Is there a gap in a weighted Fredkin chain?

Each site of an infinite chain has the states |u⟩, |d⟩, and H = Σhᵢ, where hᵢ acts on 3 consecutive sites as P₁ + 2P₂ + P₃, with orthogonal projectors on
P₁: |udu⟩ − 4|uud⟩
P₂: |dud⟩ − 4|udd⟩
P₃: |uuu⟩
Bound Δ, the infimum of the positive spectrum over all finite defects and domain walls between zero-energy states.

All bounds are rounded outwards (lower ones down, upper ones up). The percentage width comes from the printed bounds, as does the percentage after “at least”, which is rounded down.

The moves conserve the count N(d). Up to period 3, the repeating pattern on which no term acts is d.

Upper bounds. H maps a finite defect in such patterns only to other shapes and positions of it, and any positive level among these is at least Δ (z is the Bloch phase per step, tried at ±1). A search of hundreds of defects for low levels gave this example:
- …ddd u ddd… only hops, in steps of 1. On it 17H = 34 − 8z − 8z⁻¹. At z = 1 this is 18/17.

On 4 sites, h₁+h₂ splits the strings on which it acts into connected classes:
uuuu: 2
uuud uudu uduu: [[33,−4,0], [−4,17,−4], [0,−4,1]]/17, characteristic polynomial (x − 1)(289x² − 578x + 1), eigenvalues (17 − 12√2)/17, 1, (17 + 12√2)/17
uudd udud: [[48,−12], [−12,3]]/17, eigenvalues 0, 3
uddu duud dudu: [[32,0,−8], [0,16,−4], [−8,−4,3]]/17, characteristic polynomial x(289x² − 867x + 576), eigenvalues 0, (51 − 3√33)/34, (51 + 3√33)/34
uddd dudd ddud: [[32,−8,0], [−8,34,−8], [0,−8,2]]/17, eigenvalues 0, 26/17, 42/17
duuu: 1

On 5 sites, h₁+h₂+h₃ has these classes:
uuuuu: 3
uuuud uuudu uuduu uduuu: [[50,−4,0,0], [−4,34,−4,0], [0,−4,17,−4], [0,0,−4,18]]/17, characteristic polynomial (x − 2)(289x³ − 1445x² + 2008x − 820), eigenvalues 0.765, 1.24, 2, 3.00
uuudd uudud uuddu uduud ududu: [[65,−12,0,0,0], [−12,19,0,−4,0], [0,0,48,0,−12], [0,−4,0,17,−4], [0,0,−12,−4,4]]/17, eigenvalues 0.000152, 0.770, 1.23, 3.01, …
uuddd ududd uddud duudd dudud: [[48,−12,0,0,0], [−12,35,−8,0,0], [0,−8,34,0,−8], [0,0,0,48,−12], [0,0,−8,−12,5]]/17, eigenvalues 0, 1.41, 2.27, 3.02, 3.30
udduu duuud duudu duduu: [[32,0,0,−8], [0,33,−4,0], [0,−4,17,−4], [−8,0,−4,3]]/17, characteristic polynomial 4913x⁴ − 24565x³ + 39287x² − 19635x + 32, eigenvalues 0.00164, 0.994, 1.99, 2.02
udddu duddu dduud ddudu: [[32,−8,0,0], [−8,34,0,−8], [0,0,16,−4], [0,−8,−4,3]]/17, characteristic polynomial x(289x³ − 1445x² + 2246x − 1088), eigenvalues 0, 0.991, 1.54, 2.47
udddd duddd ddudd dddud: [[32,−8,0,0], [−8,34,−8,0], [0,−8,34,−8], [0,0,−8,2]]/17, characteristic polynomial x(x − 2)(289x² − 1156x + 1028), eigenvalues 0, (34 − 8√2)/17, 2, (34 + 8√2)/17
duuuu: 2
dduuu: 1

Lower bounds. Let εₘ be the least nonzero level of m consecutive terms with open ends. Terms more than 2 apart commute, so their products are ≥ 0, and ‖h‖ ≤ 2. Squaring the block and adding its translates, as Knabe did, then gives Δ ≥ (mεₘ − 2² × 2)/(m − 2), which no length below makes positive. More flexibly, a semidefinite program makes Σᵢⱼhᵢhⱼ/(m − |i − j|) − γΣhᵢ/m + Y⊗1 − 1⊗Y ≥ 0 on the block, where Y acts on the excited states of m − 1 terms, within each class of strings that they connect. Over all translates Y cancels and only distant products are missing, so H² ≥ γH and Δ ≥ γ.
m | largest matrix | εₘ ≥ | in the class of | unknowns in Y | γ | seconds
3 | 5 | 0.000151 | uuudd | 15 | fails (≈ −0.15) | 0.03
4 | 9 | 0.000142 | uudddu | 60 | fails (≈ −0.015) | 0.03
5 | 14 | 0.000142 | uuddddu | 210 | 0.000272 | 0.1
6 | 28 | 0.000142 | uudddddu | 735 | 0.000623 | 0.4
7 | 48 | 0.000142 | uuddddddu | – | – | 0.02
8 | 90 | 0.000142 | uudddddddu | – | not run | 0.06
9 | 165 | 0.000142 | uuddddddddu | – | not run | 0.1

What mattered at m = 6. Each version of that inequality is limited by a worst block state (uncertified), whose products at distance 0, 1, … add up to about the best γ, in units of its energy. With Y = 0 it has ≈0, ≈0, ≈0, 71, 10, 19% of its energy on successive terms, whereas Y forces equal shares.
version | % of its energy in the leading parts of h | products by distance | γ
Y = 0 | P₃: 67, P₂: 19, P₁: 14 | 1.191, −0.166, −1.569, 0.0001, ≈0, ≈0 | none
no products beyond distance 2 | P₃: 68, P₂: 21, P₁: 11 | 1.209, −0.211, −1.056 | none
full | P₃: 73, P₂: 18, P₁: 9 | 1.1804, −0.1928, −1.0223, 0.0243, 0.0109, 0.0002 | 0.000623

So 0.000623 ≤ Δ ≤ 18/17, a width of 99.9% of the upper bound. The level ε₉ ≤ 0.000143, with ≈0, ≈0, ≈0, ≈0, ≈0, ≈0, 75, 8, 17% of its energy on successive terms, lies at least 77% below Δ: the ends put it inside the bulk gap.